Gap at charge neutrality of a Dirac cone in a hexagonal superlattice with plane group p6

In the infinite plane, H = σ·p + U + mσz with p = −i∇ and

U = 0
m = 0.3 − 0.8 C₁ + 0.6 C₂
C₁ = cos 2x + cos 2y + cos(2x − 2y)
C₂ = cos(3x − 2y) + cos(2x + y) + cos(x − 3y)

The coordinates are the phases of the reciprocal basis vectors b₁ and b₂, the second anticlockwise of the first, and energies are in units of ħ|b₁| times the cone's velocity. Reciprocal vectors G = (h, j) have integer entries, and |G|² = h² + hj + j². Number the bands in order as …, −1, 1, …, continuing from the bare cones. Bound Δ = min E₁(k) − max E₋₁(k).

Bounds, including those on ‖W‖ and |k| below, are rounded outwards (lower ones down, upper ones up). Percentages and bounds on Δ come from the printed numbers.

Subdivision bounds the two entries of W = U + mσz: −2.71 ≤ 0.3 − 0.8 C₁ + 0.6 C₂ ≤ 2.75 and −2.75 ≤ −0.3 + 0.8 C₁ − 0.6 C₂ ≤ 2.71. So ‖W‖ ≤ 2.75.

H has no lowest level, so a truncated matrix A gives no bound by itself. In the window |E| < 0.57, and for |k| ≤ 0.578, an omitted wave keeps a margin d = |G| − 0.578 − 2.75 − 0.57. If every d is positive, the omitted block of H − E has an inverse between ±1/d, even while W is being switched on. So by the Schur complement, with N states kept, bands −1 and 1 lie between levels N/2 and N/2 + 1 of A − R and the same levels of A + R, where R = Σ W|p⟩⟨p|W/d over the omitted states. A bound counts only if it falls inside the window. Where a coarse search puts the edges:

states | least d | E₋₁ at Γ, in A | certified | E₁ at Γ, in A | certified
14 | (√3 − 0.578) − 3.32 ≈ −2.17 | −0.3000 | no bound | 0.3000 | no bound
38 | (√7 − 0.578) − 3.32 ≈ −1.25 | −0.2599 | no bound | 0.2599 | no bound
86 | (√13 − 0.578) − 3.32 ≈ −0.29 | −0.2222 | no bound | 0.2222 | no bound
170 | (√25 − 0.578) − 3.32 ≈ 1.10 | −0.2267 | [−0.241, −0.213] | 0.2267 | [0.213, 0.241]
242 | (√36 − 0.578) − 3.32 ≈ 2.10 | −0.2260 | [−0.2297, −0.2222] | 0.2260 | [0.2222, 0.2297]

In A, E₋₁ is too low with 14 or 38 states, and E₁ is too high with 14 or 38 states. The lattice's symmetries, with the spin turned to match, leave 1/6 of the zone, a triangle with corners Γ = (0, 0), K′ = (2/3, −1/3) and K = (1/3, 1/3).

k | bare cones | E₋₁ | E₁
Γ | 0, 0 | [−0.230, −0.222] | [0.222, 0.230]
(1/2, 0) | −0.50, 0.50 | [−0.449, −0.441] | [0.441, 0.449]
K′ | −0.58, 0.58 | [−0.490, −0.479] | [0.479, 0.490]

A is affine in k. On a triangle, the top Ritz value of A + R in the centre's states up to band −1 is convex, and so greatest at a corner. Six triangles give E₋₁ ≤ −0.216:

corners | top Ritz value there
Γ, (1/12, −1/24), (1/12, 1/12) | −0.216, −0.226, −0.239
(1/12, −1/24), (1/6, −1/12), (1/12, 1/12) | −0.226, −0.244, −0.239
(1/12, 1/12), (1/6, −1/12), (1/6, 1/6) | −0.247, −0.229, −0.303
(1/6, −1/12), (1/3, −1/6), (1/6, 1/6) | −0.240, −0.300, −0.284
(1/6, 1/6), (1/3, −1/6), K | −0.310, −0.256, −0.450
(1/3, −1/6), K′, K | −0.294, −0.441, −0.400

For E₁, add to A − R a large multiple of the projector on the centre's states up to band −1. By its rank, the least eigenvalue is still at most the level that bounds E₁. That is concave, and so least at a corner. Six triangles give E₁ ≥ 0.216:

corners | least eigenvalue there
Γ, (1/12, −1/24), (1/12, 1/12) | 0.216, 0.226, 0.239
(1/12, −1/24), (1/6, −1/12), (1/12, 1/12) | 0.226, 0.244, 0.239
(1/12, 1/12), (1/6, −1/12), (1/6, 1/6) | 0.247, 0.229, 0.303
(1/6, −1/12), (1/3, −1/6), (1/6, 1/6) | 0.239, 0.300, 0.283
(1/6, 1/6), (1/3, −1/6), K | 0.310, 0.256, 0.450
(1/3, −1/6), K′, K | 0.294, 0.441, 0.399

Conversely, E₋₁ ≥ −0.2297 at Γ and E₁ ≤ 0.2297 there too, so Δ ≤ 0.4594. The slack is the distance to that, as a share of its size.

triangles | max E₋₁ ≤ | min E₁ ≥ | Δ ≥ | slack | time
6 + 6 | −0.216 | 0.216 | 0.432 | 6.0% | 1.6 s

So 0.432 ≤ Δ ≤ 0.4594. The cells that could still hold the edges are too spread out to locate them.